Bounds on the magnetization curve of the spin-1/2 Heisenberg antiferromagnet on the line graph of the sodalite net, J = (1/2, 1)

Spins 1/2 sit on the infinite line graph of the sodalite net (a site on each of its bonds, with two sites joined if those bonds meet). Its 3D cell has twelve sites (A1 to A12), and A6(1,0,0) is A6 shifted by (1,0,0) cells. Each cell's 36 bonds form two symmetry classes:
class 1, J₁ = 1/2: A1–A3, A1–A5, A1–A6, A1–A10, A2–A3, A2–A7, A2–A10, A2–A11, A3–A6(1,0,0), A3–A7(0,−1,0), A4–A7, A4–A8, A4–A9, A4–A11, A5–A9(0,−1,0), A5–A10(0,0,1), A5–A12, A6–A8(−1,−1,−1), A6–A12, A7–A8(0,0,−1), A8–A12, A9–A11(−1,0,0), A9–A12, A10–A11(−1,−1,−1) (making a connected net)
class 2, J₂ = 1: A1–A2, A1–A12, A2–A4, A3–A8(0,−1,−1), A3–A10, A4–A12, A5–A6, A5–A11(−1,−1,0), A6–A7(−1,−1,0), A7–A11, A8–A9, A9–A10(0,1,1) (making squares)
H = Σ J Sᵢ·Sⱼ − h Σ Sᶻᵢ counts each bond once, with ħ = 1. Bound the ground-state energy per site e at every h ≥ 0, and the field h* at which all spins become polarized.

Decimal bounds and ranges are rounded outwards (lower ends down, upper ends up). Gaps come from the rounded bounds.

Let c₁, c₂ be the mean of ⟨S·S⟩ over each class, and m that of ⟨Sᶻ⟩. Then e = c₁ + c₂ − hm. A piece with total spin T has Tᶻ ≤ T, so any rising line under its levels, plotted against T, is an operator inequality in Tᶻ. Averaged over the piece's symmetry copies, it holds for these means in any state. S₁, S₂, … are a piece's spins as listed, and a sum of spins shares its letter with its quantum number.

The bond A1–A3 has levels −3/4, 1/4 at T = 0, 1, so c₁ ≥ max[−3/4, 2m − 3/4].
The bond A1–A2 likewise gives c₂ ≥ max[−3/4, 2m − 3/4].
(a) On the triangle {A1, A2, A10}, T = S₁+S₂+S₃ gives S₁·S₂ + S₁·S₃ + S₂·S₃ = (1/2)T(T+1) − 9/8. Its lowest level for each T is −3/4, 3/4 at T = 1/2, 3/2, and Tᶻ averages to 3m. So
  2c₁ + c₂ ≥ max[−3/4, (9/2)m − 3/2].
(b) On the square {A1, A4, A2, A12} (opposite corners first), K = S₁+S₂, L = S₃+S₄ and T = K+L give K·L = (1/2)T(T+1) − (1/2)L(L+1) − (1/2)K(K+1). Its lowest level for each T is −2, −1, 1 at T = 0, 1, 2, and Tᶻ averages to 4m. So
  4c₂ ≥ max[−2, 4m − 2, 8m − 3].

Minimizing e under these, with c₁ ≤ 1/4, c₂ ≤ 1/4 and |m| ≤ 1/2, gives a broken line:
h | optimal c₁, c₂ | optimal m | e ≥
0 to 1/2 | −1/8, −1/2 | 0 | −5/8
1/2 to 11/4 | −5/24, −1/3 | 1/6 | −13/24 − (1/6)h
11/4 to 13/4 | −1/16, −1/4 | 1/4 | −5/16 − (1/4)h
above 13/4 | 1/4, 1/4 | 1/2 | 1/2 − (1/2)h
As e is concave in h, and its slope is at least −1/2, only the corners need proof, each by a positive combination of the inequalities:
  h = 0: e = (1/2)(2c₁ + c₂) + (1/2)c₂ ≥ −3/8 − 1/4 = −5/8
  h = 1/2: e = (1/2)(2c₁ + c₂) + (1/2)(c₂ − m) ≥ −3/8 − 1/4 = −5/8
  h = 11/4: e = (1/4)(4c₁ + 2c₂ − 9m) + (1/2)(c₂ − m) ≥ −3/4 − 1/4 = −1
  h = 13/4: e = (1/2)(c₂ − 2m) + (1/4)(4c₁ + 2c₂ − 9m) ≥ −3/8 − 3/4 = −9/8

Trial states give upper bounds. In the cone state the spins have azimuth 0° at A1, 180° at A2, 0° at A3, 0° at A4, 0° at A5, 180° at A6, 0° at A7, 180° at A8, 0° at A9, 180° at A10, 180° at A11, 180° at A12 in every cell, and one polar angle θ. So e ≤ −(1/4) sin²θ + (1/2) cos²θ − (1/2)h cos θ, which is least at cos θ = (1/3)h, up to 1.
State 1 has each class-2 square at its lowest level with T = Tᶻ = 0: c₁ = 0, c₂ = −1/2 and m = 0, so e ≤ −1/2.
State 2 has each class-2 square at its lowest level with T = Tᶻ = 1, shared equally by its sites: c₁ = 1/16, c₂ = −1/4 and m = 1/4, so e ≤ −3/16 − (1/4)h.
State 3 has all spins up: c₁ = 1/4, c₂ = 1/4 and m = 1/2, so e ≤ 1/2 − (1/2)h.

The pieces are added one at a time below. Gaps are relative to 0.500, the size of the trial energy at h = 0. The last column is what the inequalities allow once e is at most the trial energy, before that is rounded.
h | e ≥ from bonds | with (a) | with (b) | e ≤ | gap | m over its saturated value
0 | −1.500 | −0.750 | −0.625 | −0.500 (state 1) | 25% | ≤ 0.37
0.5 | −1.500 | −0.750 | −0.625 | −0.500 (state 1) | 25% | ≤ 0.45
1 | −1.500 | −0.750 | −0.709 | −0.500 (state 1) | 42% | ≤ 0.56
1.5 | −1.500 | −0.834 | −0.792 | −0.562 (state 2) | 46% | ≤ 0.65
2 | −1.500 | −0.917 | −0.875 | −0.687 (state 2) | 38% | 0.08 to 0.70
2.5 | −1.500 | −1.000 | −0.959 | −0.812 (state 2) | 29% | 0.18 to 0.84
3 | −1.500 | −1.084 | −1.063 | −1.000 (state 3) | 13% | 0.30 to 1.00

Above h = 13/4 the lower bound equals the polarized state's energy, so h* ≤ 13/4. The cone is lower than that state up to h = 3. So 3.000 ≤ h* ≤ 3.250.